Bose–Bose mixture on the two-leg ladder at filling 1/2 + 1/2

Each site of the infinite two-leg ladder holds any number of bosons a and b, with n = n_a + n_b. A site has 2 leg bonds and 1 rung bond.
H = −Σ_leg K_ij − ¼ Σ_rung K_ij + Σ u_i, with K_ij = a_i†a_j + ½b_i†b_j + h.c. and u = 4n_a(n_a − 1) + 4n_b(n_b − 1) − 4n_a n_b.
Bound e, the lowest energy per site at mean density ⟨n_a⟩ = 1/2 and ⟨n_b⟩ = 1/2.

Bounds and percentage ranges are rounded outwards (lower ends down, upper ends up). Gaps and other percentages come from the printed numbers.

Anderson's bound writes H as a sum of overlapping cluster Hamiltonians h, each at least its lowest level. A chemical potential handles the density: replacing u by v = u + 2.4n shifts e by 2.4. Each h conserves N = Σ n, so small N can be diagonalized (levels at or near the minimum are rounded down, to certified floors). For the tail of large N, h is bounded by a sum of one-site floors, since K_ij ≤ κ_i + κ_j with κ = n_a + ½n_b, and minimizing over the composition gives u ≥ n² − 4n. Of the coefficients of n_a and n_b, the lower is used for n.
A leg bond has h = −K₁₂ + (4/9)(v₁ + v₂). On |a, b⟩, |ab, 0⟩ (symmetrized) it is [32/15, −3/2; −3/2, 16/45]. For N = 0…7 the lowest levels, with their (N_a, N_b), are 0, 0.067 (1, 0), −0.4992 (1, 1), −0.08 (2, 1), −0.469 (2, 2), 0.937 (3, 2), 1.921 (3, 3), 4.047 (4, 3). For whole n the floor is (4/9)n² − (77/45)n ≥ 2n − 116/15 on each end, so h ≥ 2N − 232/15, which is at least 0.5333 from N = 8 on.
A rung bond has 1/4 times the h of a leg bond.
So e ≥ −2.4 − 0.4992 + 1/2 × (−0.1248) ≥ −2.962.

For the star of bonds around a site, let h be 0.63u + 1.75n_a + 1.31n_b at the centre, plus the mean of 0.33u + 1.18n_a + 0.68n_b − K over its 2 leg neighbours, plus 0.04u + 0.13n_a + 0.07n_b − 0.125K for its rung neighbour. For N = 0…7 the lowest levels, with their (N_a, N_b), are 0, 0.065 (0, 1), −0.077 (1, 1), −0.023 (1, 2), −0.0819 (2, 2), −0.027 (2, 3), −0.057 (3, 3), 0.094 (3, 4), and none is below 0.146 from there to N = 16. For whole n the floor is 0.63n² − 1.895n ≥ 0.6n − 2.47 on the centre, 0.165n² − 0.57n ≥ 0.6n − 2.04 on each of 2 tips and 0.04n² − 0.155n ≥ 0.6n − 3.555 on one tip, so h ≥ 0.6N − 10.105, which is at least 0.095 from N = 17 on. The stars add up to H with u replaced by u + 3.06n_a + 2.06n_b, so e ≥ −2.56 − 0.0819 ≥ −2.642.

Trial states bound e from above. The best Gutzwiller product of one-site states that was found has probabilities P(0), P(1), … ≈ 0.389, 0.246, 0.340, 0.024, 0.001, <0.001, … with |⟨a⟩| = 0.57 and |⟨b⟩| = 0.51. From its unrounded amplitudes, on-site energy −1.317 and hopping −1.009 give e ≤ −2.326. Products of clusters of 2 sites, holding 1/2 of the leg bonds, give −2.385. Matrix-product states of bond dimension 2, 4 and 8 give −2.379, −2.434 and −2.464.

In the table, a cluster's bonds first have equal weights within a class, each with its share of its ends. Then each u, n_a, n_b and bond gets its own weight. The chemical potential is optimized for every entry. Sectors up to the listed N (lower for a row's smaller clusters) are certified one by one, on symmetric states, which hold the lowest level by Perron–Frobenius. An asterisk means that the tail's floor is reached, so a higher N could do better. Gaps from the reweighted bounds to −2.464 are relative to T = 1.03, the size of the hopping energy in the matrix-product state.
clusters | sites | N ≤ | states in the largest sector | e ≥ (equal) | e ≥ (reweighted) | gap | seconds
bonds | 2, 2 | 18 | 50 | −2.962 | −2.962 | 48% | 1
pairs of adjacent bonds of one class + rung bonds | 3, 2 | 13 | 512 | −2.746 | −2.732 | 26% | 3
stars | 4 | 16 | 13925 | −2.660 | −2.641* | 17% | 21
4-rings | 4 | 16 | 6825 | −2.823 | −2.823 | 35% | 5

For the stars, leaving the weights of n or of u unoptimized gives −2.656 or −2.656. With all weights free, also making equivalent sites agree on every P(n) up to n = 4 gives −2.630. Thus −2.630 ≤ e ≤ −2.464, and the Gutzwiller bound is too high by 13% to 30% of T.

With the hopping scaled by s, using reweighted pairs of adjacent bonds of one class + rung bonds:
s | e ≥ | Gutzwiller e ≤
1/4 | −2.049 | −1.999
1/2 | −2.201 | −1.999
3/4 | −2.438 | −2.106
5/4 | −3.061 | −2.600
3/2 | −3.413 | −2.905
2 | −4.154 | −3.573
As e is concave in s, the true hopping energy at s = 1 is at least (−4.154 + 2.464)/1 = −1.69 and at most (−2.464 + 2.049)/0.75 < −0.553.